Band minimum with Raman-type spin–orbit coupling, in a square lattice with plane group p4mm

A spin-½ particle in the infinite plane has H = p² + 0.6 p₁σy + 0.1 σz + V, where p₁ and p₂ are the components of −i∇ along ∇x and across it (on the side of ∇y), and

V = −0.3 C₁ − 0.3 C₂
C₁ = cos x + cos y
C₂ = cos 2x cos 2y

Lengths are in units of a/2π and energies of (2πħ/a)²/2m, for a square of side a. Reciprocal vectors G = (h, j) have integer entries, and |G|² = h² + j². Bound its least energy E₁ over all Bloch vectors.

Bounds are rounded outwards (lower ones down, upper ones up), and squared distances are rounded up. Percentages come from the printed numbers.

Term by term, V ≥ v = −(0.3×2 + 0.3×1) = −0.9. First bound E₀, the least energy of p² + V, whose eigenfunction is positive and so fully symmetric.

function | t = p² | mean square
f₁ = 1 | 0 | 1
f₂ = cos x + cos y | 1 | 1
f₃ = cos x cos y | 2 | 1/4
f₄ = cos 2x + cos 2y | 4 | 1
f₅ = cos 2x cos y + cos x cos 2y | 5 | 1/2
f₆ = cos 2x cos 2y | 8 | 1/4
f₇ = cos 3x cos 2y + cos 2x cos 3y | 13 | 1/2

C₁f₁ = f₂
C₂f₁ = f₆
Vf₁ = −0.3 f₂ − 0.3 f₆
C₁f₂ = f₁ + 2 f₃ + (1/2) f₄
C₂f₂ = (1/2) f₅ + (1/2) f₇
Vf₂ = −0.3 f₁ − 0.6 f₃ − 0.15 f₄ − 0.15 f₅ − 0.15 f₇

Orthogonal to f₁ and f₂, p² + V ≥ t + v ≥ 2 − 0.9 = 1.1. So E = −0.093 is a lower bound if the Schur complement of p² + V − E on f₁ and f₂ is nonnegative. Each other function lowers that by at most the product of its couplings over t + v − E, which leaves [[a, b], [b, c]], with
a = 0.093 − 0.0225/7.193 ≥ 0.0898
c = 1.093 − 0.09/1.193 − 0.0225/3.193 − 0.01125/4.193 − 0.01125/12.193 ≥ 1.0069
b = −0.3
As a > 0 and ac ≥ b², E₀ ≥ −0.093. From above, f₁ + u f₂ has energy (−0.6 u + u²)/(1 + u²), and u = 0.28 gives E₀ ≤ −0.083. More functions give −0.0899 ≤ E₀ ≤ −0.0898.

Without V the least energy is min [p² − √(0.36 p² + 0.01)] = −53/450, so E₁ ≥ −1.018. Multiplying the minimizing spinor plane wave by that eigenfunction gives E₁ ≤ E₀ − 53/450 ≤ −0.207. Completing squares, H = (p₁ + 0.3σy)² + p₂² − 0.09 + 0.1σz + V. A gauge field, even a matrix one, can't bring the kinetic energy below that of the spinor's modulus, so this diamagnetic inequality gives E₁ ≥ E₀ − 0.09 − 0.1 ≥ −0.280. Or give a share s of p² to the spin terms and the rest to V, and add the two parts' least energies. These rows include the best of s = 0.1, 0.2, …, 0.9:

s | spin part ≥ | lattice part ≥ | E₁ ≥
0.3 | −0.309 | −0.125 | −0.434
0.5 | −0.194 | −0.168 | −0.362
0.7 | −0.149 | −0.248 | −0.397

V's symmetries that keep the two axes, with the spin turned to match and time reversed for each reflection, leave 1/4 of the zone, a quadrilateral with corners Γ = (0, 0), X = (1/2, 0), X′ = (0, 1/2) and M = (1/2, 1/2). Keep 138 spinor waves, and use H ≥ p² − 0.6 |p| − 1 on the rest, with |p| ≥ |G| − max |k|, in a Schur complement at energy 0.5, to get a lower matrix. Cut the domain into cells, and let μ be the lower matrix's least eigenvalue at k, which is at most the lowest band there. For any point c, μ − |k − c|² is concave in k, so its least value at the corners bounds the whole cell. With rounded entries, eight triangles give E₁ ≥ −0.228:

corners | μ there | c | squared distance to c | least difference
Γ, X′, (1/4, 1/4) | −0.206, −0.074, −0.168 | (0.06, 0.12) | 0.018, 0.148, 0.053 | −0.224
Γ, (1/8, 0), (1/8, 1/8) | −0.206, −0.212, −0.199 | (0.09, 0.01) | 0.009, 0.002, 0.015 | −0.215
(1/8, 0), (1/4, 0), (1/8, 1/8) | −0.212, −0.218, −0.199 | (0.21, 0.01) | 0.008, 0.002, 0.021 | −0.220
(1/8, 1/8), (1/4, 0), (1/4, 1/4) | −0.199, −0.218, −0.168 | (0.23, 0.03) | 0.021, 0.002, 0.049 | −0.220
(1/4, 0), (3/8, 1/8), (1/4, 1/4) | −0.218, −0.199, −0.168 | (0.27, 0.03) | 0.002, 0.021, 0.049 | −0.220
(1/4, 0), X, (3/8, 1/8) | −0.218, −0.202, −0.199 | (0.34, 0) | 0.009, 0.026, 0.017 | −0.228
(1/4, 1/4), X′, M | −0.168, −0.074, −0.070 | (0.25, 0.31) | 0.004, 0.099, 0.099 | −0.173
(1/4, 1/4), X, M | −0.168, −0.202, −0.070 | (0.44, 0.12) | 0.053, 0.018, 0.148 | −0.221

Ritz's value at about (0.255, 0), found by the bisection below, gives E₁ ≤ −0.217457. The slack is the distance to the best upper bound, as a share of E₀ − E₁ ≈ 0.128. Now bisect the worst cell repeatedly, each half keeping its parent's bound if that is better. Here the corner values and distances aren't rounded.

method | E₁ ≥ | slack | time
diamagnetic | −0.280 | 49% | –
sharing, s = 0.5 | −0.362 | 113% | –
two triangles | −0.281 | 50% | 42 ms
eight triangles | −0.2262 | 6.8% | 0.3 s
30 triangles | −0.21757 | 0.088% | 1.1 s
120 triangles | −0.217458 | 0.00078% | 3.7 s

So −0.217458 ≤ E₁ ≤ −0.217457. At Γ the band is at least −0.206, so the minimum isn't there. The spin terms gain between 1.08 and 1.09 times what they do without V. At other couplings:

spin–orbit terms times | E₀ − E₁ | without V | a near-best k
0.5 | [0.103, 0.104] | 0.100 | (0, 0)
1 | [0.127, 0.128] | 0.118 | (0.26, 0)
1.5 | [0.240, 0.241] | 0.215 | (0.50, 0)